# Turning a rounded numerical certificate into a proof: the out-of-plane π electrons of ketene with its C1–C2–O angle at 125°

Ketene (C₂H₂O, SMILES C=C=O, with its heavy atoms numbered from the left), with its C1–C2–O angle set to 125°. Bond lengths in Å: C1–C2 1.29. We keep 4 electrons in 3 atom-centred combinations of RHF/6-31G orbitals, and freeze the other 18. They are 1 = p(C1), 2 = p(C2), 3 = p(O).

H = Σ h_pq E_pq + ½ Σ (pq|rs) (E_pq E_rs − δ_qr E_ps), where E_pq = a†_p↑ a_q↑ + a†_p↓ a_q↓. It is defined by these rounded integrals, in units of 10 millihartree, with h_pq = h_qp and (pq|rs) = (qp|rs) = (rs|pq). Any others are zero.
h11 = −123, h22 = −151, h33 = −185, h12 = −14, h13 = 1, h23 = −18
(11|11) = 60, (11|22) = 34, (11|33) = 23, (22|22) = 66, (22|33) = 38, (33|33) = 83
(12|12) = 1
(11|12) = −1, (11|13) = 1, (22|12) = −1, (33|12) = −1, (33|13) = 1, (33|23) = −1

Proved bounds are rounded outwards, and the gaps between them come from the printed numbers. Means, estimates and other approximate numbers below are rounded one at a time, so a list of them can miss its exact total in the last digit, and one that shows as zero may just be small.

Let E be the lowest energy of 4 electrons with total spin 0. A numerical solver can find a sum of squares that nearly equals H − L, but its output is inexact, so it proves nothing as it stands. The aim is to repair it while giving up as little of L as possible. We keep very few digits here, so that the cost of each step shows.

## A trial state

H is small enough to diagonalize numerically, so we use the ground state and its energy to choose a short trial state, allowing up to nine configurations and 30 determinants in all. For an upper bound, mix these configurations, where |↑↓2⟩ means a†_1↑ a†_2↓ a†_3↑ a†_3↓ acting on the vacuum, and so on:
φ1 = |↑↓2⟩ − |↓↑2⟩
φ2 = |202⟩
φ3 = |022⟩
φ4 = |↑2↓⟩ − |↓2↑⟩
φ5 = |2↑↓⟩ − |2↓↑⟩
φ6 = |220⟩
The determinant |↑↓2⟩ has the energy −123 − 151 − 2·185 + 83 + 34 + 2·23 + 2·38 = −405. By the Slater–Condon rules, the lower triangle of ⟨φi|H + 405|φj⟩ is
φ1: 2
φ2: −34, 24
φ3: −34, 1, 34
φ4: 38, 0, 4, 54
φ5: −6, −38, 0, 34, 68
φ6: 0, 0, 0, 4, −36, 117
Take ψ = 50 φ1 + 44 φ2 + 26 φ3 − 23 φ4 + 22 φ5 + 6 φ6. Then ⟨ψ|H + 405|ψ⟩ = −319542 and ⟨ψ|ψ⟩ = 9674, so E ≤ −405 − 319542/9674 ≤ −438.03.

## The solver's answer

Let e_pqrs = E_pq E_rs − δ_qr E_ps, n_p = E_pp and T_pq = E_pq + E_qp, with numbers in place of subscripts, as in e1123, let N count the electrons, and let S² be the square of their total spin. P_pp = a_p↓ a_p↑ and P_pq = a_q↓ a_p↑ + a_p↓ a_q↑ remove singlet pairs. R_pq = (√2 a_q↑ a_p↑, a_q↓ a_p↑ + a_q↑ a_p↓, √2 a_q↓ a_p↓) removes a triplet pair. S_pq = ½ a_p† σ a_q, with σ the Pauli matrices, is a spin vector. Products of vectors are summed over their components. We give the solver a small penalty, refined over three runs, that favours using fewer operators. The solver says that H − L ≈ Σ G_XY X†Y + Z, with L = −438.03, where
Z = (N − 4)(−93.3 + 29.1 n1 + 29.4 n2 + 14.9 n3 − 2.4 T12 + 5.6 T13 + 2.4 T23) + 5.2 S²
vanishes on the states in question. G should be positive semidefinite, which would make the first part a sum of squares. It has these blocks, shown by their lower triangles.

Block 1:
P11†: 3.3
P22†: 0.2, 0
P33†: 13.9, 1, 59.5
P12†: 1.5, 0.1, 6.5, 0.7
P13†: −0.9, −0.1, −3.8, −0.4, 0.2
P23†: −0.3, 0, −1.4, −0.1, 0.1, 0

Block 2:
n1: 5.9
E12: −5.6, 5.4
E13: 2.5, −2.2, 1.3
E21: 3.8, −3.9, 0.9, 5.3
n2: −6.2, 5.9, −2.7, −4.7, 7.5
E23: 2.8, −2.5, 1.5, 1.2, −3.2, 1.7
E31: 1.1, −1.7, −1.1, 6.8, −2.8, −0.7, 13.4
E32: 1, −1.1, 0, −0.3, 0.9, −0.5, −1.7, 4.4
n3: 0, 0.1, 0.1, 0.7, −0.9, 0.3, 1.6, −2, 0.9

Block 3:
S11: 3.7
S12: −6.3, 11.3
S13: 4.1, −6.9, 4.7
S21: 4, −5.7, 5.2, 9.1
S22: 0.1, −0.1, 0.1, 0, 0
S23: 1.9, −2.9, 2.4, 3.6, 0, 1.5
S31: 5.6, −6.8, 7.9, 16.5, −0.1, 6.2, 31.6
S32: 1.7, −3.7, 1.5, −0.9, 0.1, 0, −3.5, 2.4
S33: 0.7, −1, 0.9, 1.4, 0, 0.6, 2.4, 0, 0.2

## What is wrong with it

First, the identity isn't exact. To find the error ε = H − L − Z − Σ G X†Y, put everything in normal order, using
P_pr†P_qs = e_pqrs + e_psrq, halved for each P with two equal indices
E_qp†E_rs = e_pqrs + δ_qr E_ps
S_qp†S_rs = ¾ δ_qr E_ps − ¼ e_pqrs − ½ e_psrq
The adjoints of P and R give the same two-electron terms, along with one-electron terms and constants from their commutators. An operator and its adjoint have the same mean in a real state, so we count them together. For example, here are a few coefficients in H, less those in Z and in each block that has them:
e1112: −2 + 4.8 − 3 + 3.6 − 3.45 = −0.05
e1123: −4.8 + 0.8 − 7.6 + 11.4 = −0.2
e1222: −2 + 4.8 − 0.2 − 2.4 − 0.15 = 0.05
e1233: −2 + 4.8 − 0.2 − 1.6 − 0.9 = 0.1
e1333: 2 − 11.2 + 7.6 − 3.4 + 4.95 = −0.05
Altogether,
ε = 0.23 − 0.3 E12 + 0.25 E13 − 0.275 E22 − 0.05 E23 + 0.1 E33 + 0.025 e1111 − 0.05 e1112 − 0.05 e1113 + 0.05 e1122 − 0.2 e1123 − 0.1 e1133 + 0.05 e1212 − 0.2 e1213 + 0.05 e1222 − 0.05 e1223 + 0.1 e1232 + 0.1 e1233 + 0.15 e1313 − 0.1 e1322 − 0.05 e1323 + 0.075 e1331 + 0.05 e1332 − 0.05 e1333 − 0.05 e2223 + 0.05 e2233 + 0.075 e2332 + 0.3 e2333

Second, an optimal G has eigenvalues at zero, and rounding pushes some of them below it. The blocks' lowest eigenvalues, rounded down and checked exactly, are −0.102, −0.128 and −0.114.

## The crudest repair

The mean of each E is at most 2 in size, and that of each e at most 4. Adding up the sizes of the coefficients gives ε ≥ 0.23 − 2·0.975 − 4·1.975 = −9.62. A block whose lowest eigenvalue is −η is at least −η Σ X†X, and each X†X is at most its largest eigenvalue:
block 1: Σ X†X ≤ 1 + 1 + 1 + 2 + 2 + 2 = 9
block 2: Σ X†X ≤ 4 + 2 + 2 + 2 + 4 + 2 + 2 + 2 + 4 = 24
block 3: Σ X†X ≤ 0.75 + 1.5 + 1.5 + 1.5 + 0.75 + 1.5 + 1.5 + 1.5 + 0.75 = 11.25
So E ≥ −438.03 − 9.62 − 9·0.102 − 24·0.128 − 11.25·0.114 = −452.9225.

## Using the number of pairs

That allows every term of ε to be as bad as the limits of 2 and 4 permit, all at once, although its mean in ψ is only about −0.22. A better way is to treat ε like a Hamiltonian. For a fixed number of particles it is a constant plus a sum over pairs, with its one-particle part shared among each particle's partners. So it is at least that constant, plus the number of singlet pairs times the lowest singlet eigenvalue of that two-particle matrix, and the same for triplets. Here the electrons form 3 singlet and 3 triplet pairs, and the 2 holes 1 and 0. With the eigenvalues rounded down,
by electrons, ε ≥ 0.23 − 3·0.283 − 3·0.218 = −1.273
by holes, ε ≥ −0.37 − 0.138 = −0.508

The same method applies to the sum of the terms −η Σ X†X, whose mean in ψ is about −2.05. By electrons, it is at least −0.918 − 3·0.512 + 3·0.09 = −2.184. By holes, it is at least −1.536 − 0.546 = −2.082. So E ≥ −438.03 − 0.508 − 2.082 = −440.62.

## Letting the pair blocks absorb the errors

An error only matters in the directions where G is nearly zero. Elsewhere G can absorb it for nothing. The blocks of P and R are themselves a two-particle matrix for electrons, and those of their adjoints are one for holes. So add ε, and the terms −η Σ X†X of all the other blocks, to one of these before taking its lowest eigenvalues.
With block 1, by holes, the sum is at least −1.906 − 0.35 = −2.256.
So E ≥ −438.03 − 2.256 = −440.286.

## Raising only the cheap diagonal entries

Adding η to every diagonal entry of a block costs η times the mean of Σ X†X. It may be cheaper to raise only the entries that its negative directions need, and among those to prefer an X†X with a small mean in ψ.
In block 2 the means are about 1.84, 1.28, 0.88, 1.53, 1.35, 1.12, 0.33, 0.32 and 3.36. Adding 0.05 for n1, 0.08 for E12, 0.1 for E13, 0.01 for E21, 0.09 for E23, 0.2 for E31, 0.71 for E32 and 0.07 for n3 makes it positive.
In block 3 the means are about 0.47, 0.19, 0.49, 0.38, 0.46, 0.69, 0.08, 0.09 and 0.16. Adding 0.18 for S12, 0.12 for S13, 0.1 for S21, 0.11 for S22, 0.02 for S23, 0.07 for S32 and 0.13 for S33 makes it positive.
With these in place of the terms in η, the sum by holes is at least −0.85 − 1.601 = −2.451. So E ≥ −438.03 − 2.451 = −440.481.

## Writing out the squares instead

Another way to make a block positive is to write it as explicit squares. Complete the square on its largest diagonal entry, round the coefficients, and repeat until only rounding errors are left. Squares are positive however they are rounded, and what is left of the block joins ε.
block 2: 13.4|E31 + 0.08 n1 − 0.13 E12 − 0.08 E13 + 0.51 E21 − 0.21 n2 − 0.05 E23 − 0.13 E32 + 0.12 n3|² + 6.91|n2 − 0.86 n1 + 0.8 E12 − 0.42 E13 − 0.47 E21 − 0.48 E23 + 0.08 E32 − 0.08 n3|² + 4.13|E32 + 0.39 n1 − 0.43 E12 + 0.02 E13 + 0.21 E21 − 0.08 E23 − 0.42 n3|²
block 3: 31.6|S31 + 0.18 S11 − 0.22 S12 + 0.25 S13 + 0.52 S21 + 0.2 S23 − 0.11 S32 + 0.08 S33|² + 9.77|S12 − 0.52 S11 − 0.53 S13 − 0.21 S21 − 0.01 S22 − 0.15 S23 − 0.46 S32 − 0.05 S33|²
With no terms in η, the sum by holes is then at least −0.089732 − 0.445 = −0.534732. So E ≥ −438.03 − 0.534732 = −438.564732.

## What each repair costs

| repair | loss from L, in millihartree |
| --- | --- |
| adding up the sizes | 149 |
| counting pairs | 25.9 |
| absorbing the errors | 22.6 |
| raising only the cheap entries | 24.5 |
| writing out the squares | 5.35 |

## Result

So, rounding outwards, −438.57 ≤ E ≤ −438.03 is proved for this Hamiltonian. The window is 0.54 wide (about 5.4 millihartree). Diagonalizing in floating point gives E ≈ −438.03, which isn't part of the proof.

# The same method for 4 electrons in 4 orbitals of diaminocarbene with its N1–C and C–N3 bonds stretched to 2.60 Å

Diaminocarbene (CH₄N₂, SMILES N[C]N, with its heavy atoms numbered from the left), with its N1–C and C–N3 bonds stretched from 1.33 to 2.60 Å. Bond lengths in Å: N3–H7 1.00. We keep 4 electrons in 4 localized RHF/cc-pVDZ orbitals, and freeze the other 20. Filled in the mean field: 1 = σ(N3–H7), 2 = p(N3). Empty: 3 = p(C), 4 = σ*(N3–H7). Only the repulsion integrals that round to at least 20 millihartree in size are kept, and the mean field of the others is included in h.

H = Σ h_pq E_pq + ½ Σ (pq|rs) (E_pq E_rs − δ_qr E_ps), where E_pq = a†_p↑ a_q↑ + a†_p↓ a_q↓. It is defined by these rounded integrals, in millihartree, with h_pq = h_qp and (pq|rs) = (qp|rs) = (rs|pq). Any others are zero.
h11 = −2678, h22 = −2077, h33 = −770, h44 = −1550, h14 = −304, h23 = 121
(11|11) = 764, (11|22) = 567, (11|33) = 185, (11|44) = 669, (22|22) = 638, (22|33) = 200, (22|44) = 508, (33|33) = 599, (33|44) = 174, (44|44) = 660
(12|12) = 65, (14|14) = 152, (24|24) = 25
(11|14) = 78, (11|23) = −38, (22|14) = 128, (22|23) = −44, (33|23) = 31, (44|14) = 21, (44|23) = −34
(12|24) = 31

Let E be the lowest energy of 4 electrons with total spin 0.

## A trial state

H is small enough to diagonalize numerically, so we use the ground state and its energy to choose a short trial state, allowing up to nine configurations and 30 determinants in all. For an upper bound, mix these configurations, where |2200⟩ means a†_1↑ a†_1↓ a†_2↑ a†_2↓ acting on the vacuum, and so on:
φ1 = |2200⟩
φ2 = |0202⟩
The determinant |2200⟩ has the energy −2·2678 − 2·2077 + 764 + 638 + 4·567 − 2·65 = −5970. By the Slater–Condon rules, the lower triangle of ⟨φi|H + 5970|φj⟩ is
φ1: 0
φ2: 152, 1996
Take ψ = 50 φ1 − 4 φ2. Then ⟨ψ|H + 5970|ψ⟩ = −28864 and ⟨ψ|ψ⟩ = 2516, so E ≤ −5970 − 28864/2516 ≤ −5981.4.

## The solver's answer

Here we let the solver use only the P and R and their adjoints. The solver says that H − L ≈ Σ G_XY X†Y + Z, with L = −5991.8, where
Z = (N − 4)(−880 + 214 n1 + 234 n2 − 37 n3 − 43 n4 + 35 T14 − 36 T23) + 7 S²
vanishes on the states in question. G should be positive semidefinite, which would make the first part a sum of squares. It has these blocks, shown by their lower triangles.

Block 1:
P11: 15
P22: 2, 0
P44: 105, 13, 749
P14: −2, 0, −16, 0

Block 2:
P33: 684
P23: 67, 7

Block 3:
P12: 0
P13: 0, 2
P24: 1, 1, 138
P34: 0, −18, 1, 132

Block 4:
R12: 0
R13: 0, 2
R24: −1, −1, 108
R34: 0, 18, 1, 125

Block 5:
R14: 64

Block 6:
P11†: 332
P22†: 63, 180
P44†: 47, 12, 7
P14†: 45, 31, 2, 330
P23†: 0, −8, 0, 0, 0

Block 7:
P12†: 97
P13†: −1, 7
P24†: 61, −1, 38

Block 8:
R12†: 25
R13†: −1, 0
R24†: −30, 1, 36

Block 9:
R14†: 107

## What is wrong with it

First, the identity isn't exact. To find the error ε = H − L − Z − Σ G X†Y, put everything in normal order, using
P_pr†P_qs = e_pqrs + e_psrq, halved for each P with two equal indices
R_pr†R_qs = e_pqrs − e_psrq
For example, here are a few coefficients in H, less those in Z and in each block that has them:
e1133: 185 − 173.5 − 2 − 2 − 7 = 0.5
e1144: 669 − 167.5 − 64 − 330 − 107 = 0.5
e2233: 200 − 193.5 − 7 = −0.5
e2244: 508 − 187.5 − 138 − 108 − 38 − 36 = 0.5
e4444: 330 + 48.25 − 374.5 − 3.5 = 0.25
Altogether,
ε = 0.8 + 0.75 E11 − 2 E14 − 2.25 E22 + 2 E23 + 0.75 E33 − 0.25 E44 − 0.25 e1111 + 0.5 e1122 + 0.5 e1133 + 0.5 e1144 + 2 e1433 + 0.25 e2222 − 0.5 e2233 + 0.5 e2244 − 0.25 e3333 + 0.5 e3344 + 0.25 e4444

Second, an optimal G has eigenvalues at zero, and rounding pushes some of them below it. The blocks' lowest eigenvalues, rounded down and checked exactly, are −0.58, 0.43, −0.46, −0.6, 64, −0.43, −0.28, −0.15 and 107.

## The crudest repair

Adding up the sizes of the coefficients gives ε ≥ 0.8 − 2·8 − 4·6 = −39.2. A block whose lowest eigenvalue is −η is at least −η Σ X†X, and each X†X is at most its largest eigenvalue:
block 1: Σ X†X ≤ 1 + 1 + 1 + 2 = 5
block 3: Σ X†X ≤ 2 + 2 + 2 + 2 = 8
block 4: Σ X†X ≤ 6 + 6 + 6 + 6 = 24
block 6: Σ X†X ≤ 1 + 1 + 1 + 2 + 2 = 7
block 7: Σ X†X ≤ 2 + 2 + 2 = 6
block 8: Σ X†X ≤ 6 + 6 + 6 = 18
So E ≥ −5991.8 − 39.2 − 5·0.58 − 8·0.46 − 24·0.6 − 7·0.43 − 6·0.28 − 18·0.15 = −6059.37.

## Using the number of pairs

That allows every term of ε to be as bad as the limits of 2 and 4 permit, all at once, although its mean in ψ is only about −0.2. A better way is to treat ε like a Hamiltonian. Here the electrons form 3 singlet and 3 triplet pairs, and the 4 holes 3 and 3. With the eigenvalues rounded down,
by electrons, ε ≥ 0.8 − 3·1.55 − 3·1 = −6.85
by holes, ε ≥ 6.8 − 3·2.89 − 3·1.74 = −7.09

The same method applies to the sum of the terms −η Σ X†X, whose mean in ψ is about −6.1. By electrons, it is at least −7.39 − 3·0.72 − 3·0.34 = −10.57. By holes, it is at least −20.98 + 3·1.76 + 3·1.9 = −10. So E ≥ −5991.8 − 6.85 − 10 = −6008.65.

## Letting the pair blocks absorb the errors

The blocks of P and R are themselves a two-particle matrix for electrons, and those of their adjoints are one for holes. So add ε, and the terms −η Σ X†X of all the other blocks, to one of these before taking its lowest eigenvalues.
With blocks 1, 2, 3, 4 and 5, by electrons, the sum is at least −6.59 − 3·0.62 + 3·0.16 = −7.97.
With blocks 6, 7, 8 and 9, by holes, the sum is at least −14.18 + 3·1.17 + 3·0.36 = −9.59.
So E ≥ −5991.8 − 7.97 = −5999.77.
We try the remaining repairs only by electrons.

## Raising only the cheap diagonal entries

In block 6 the means are about 0.01, 0.00, 0.99, 0.00 and 0.00. Adding 0.6 for P23† makes it positive.
In block 7 the means are about 0.00, 0.01 and 0.00. Adding 0.4 for P24† makes it positive.
In block 8 the means are about 0.00, 0.04 and 0.00. Adding 0.2 for R12† and 0.2 for R13† makes it positive.
With these in place of the terms in η, the sum by electrons is at least −3.6 − 3·0.88 − 3·0.07 = −6.45. So E ≥ −5991.8 − 6.45 = −5998.25.

## Writing out the squares instead

block 6: 332|P11† + 0.19 P22† + 0.14 P44† + 0.14 P14†|² + 323|P14† + 0.07 P22† − 0.01 P44†|² + 166|P22† + 0.02 P44† − 0.05 P23†|²
block 7: 97|P12† − 0.01 P13† + 0.63 P24†|² + 6.99|P13† − 0.06 P24†|²
block 8: 36|R24† − 0.83 R12† + 0.03 R13†|²
With no terms in η, the sum by electrons is then at least 1.736672 − 3·1.81 − 3·0.86 = −6.273328. So E ≥ −5991.8 − 6.273328 = −5998.073328.

## What each repair costs

| repair | loss from L, in millihartree |
| --- | --- |
| adding up the sizes | 67.6 |
| counting pairs | 16.9 |
| absorbing the errors | 7.97 |
| raising only the cheap entries | 6.45 |
| writing out the squares | 6.27 |

## Result

So, rounding outwards, −5998.1 ≤ E ≤ −5981.4 is proved for this Hamiltonian. The window is 16.7 millihartree wide. Diagonalizing in floating point gives E ≈ −5981.9, which isn't part of the proof.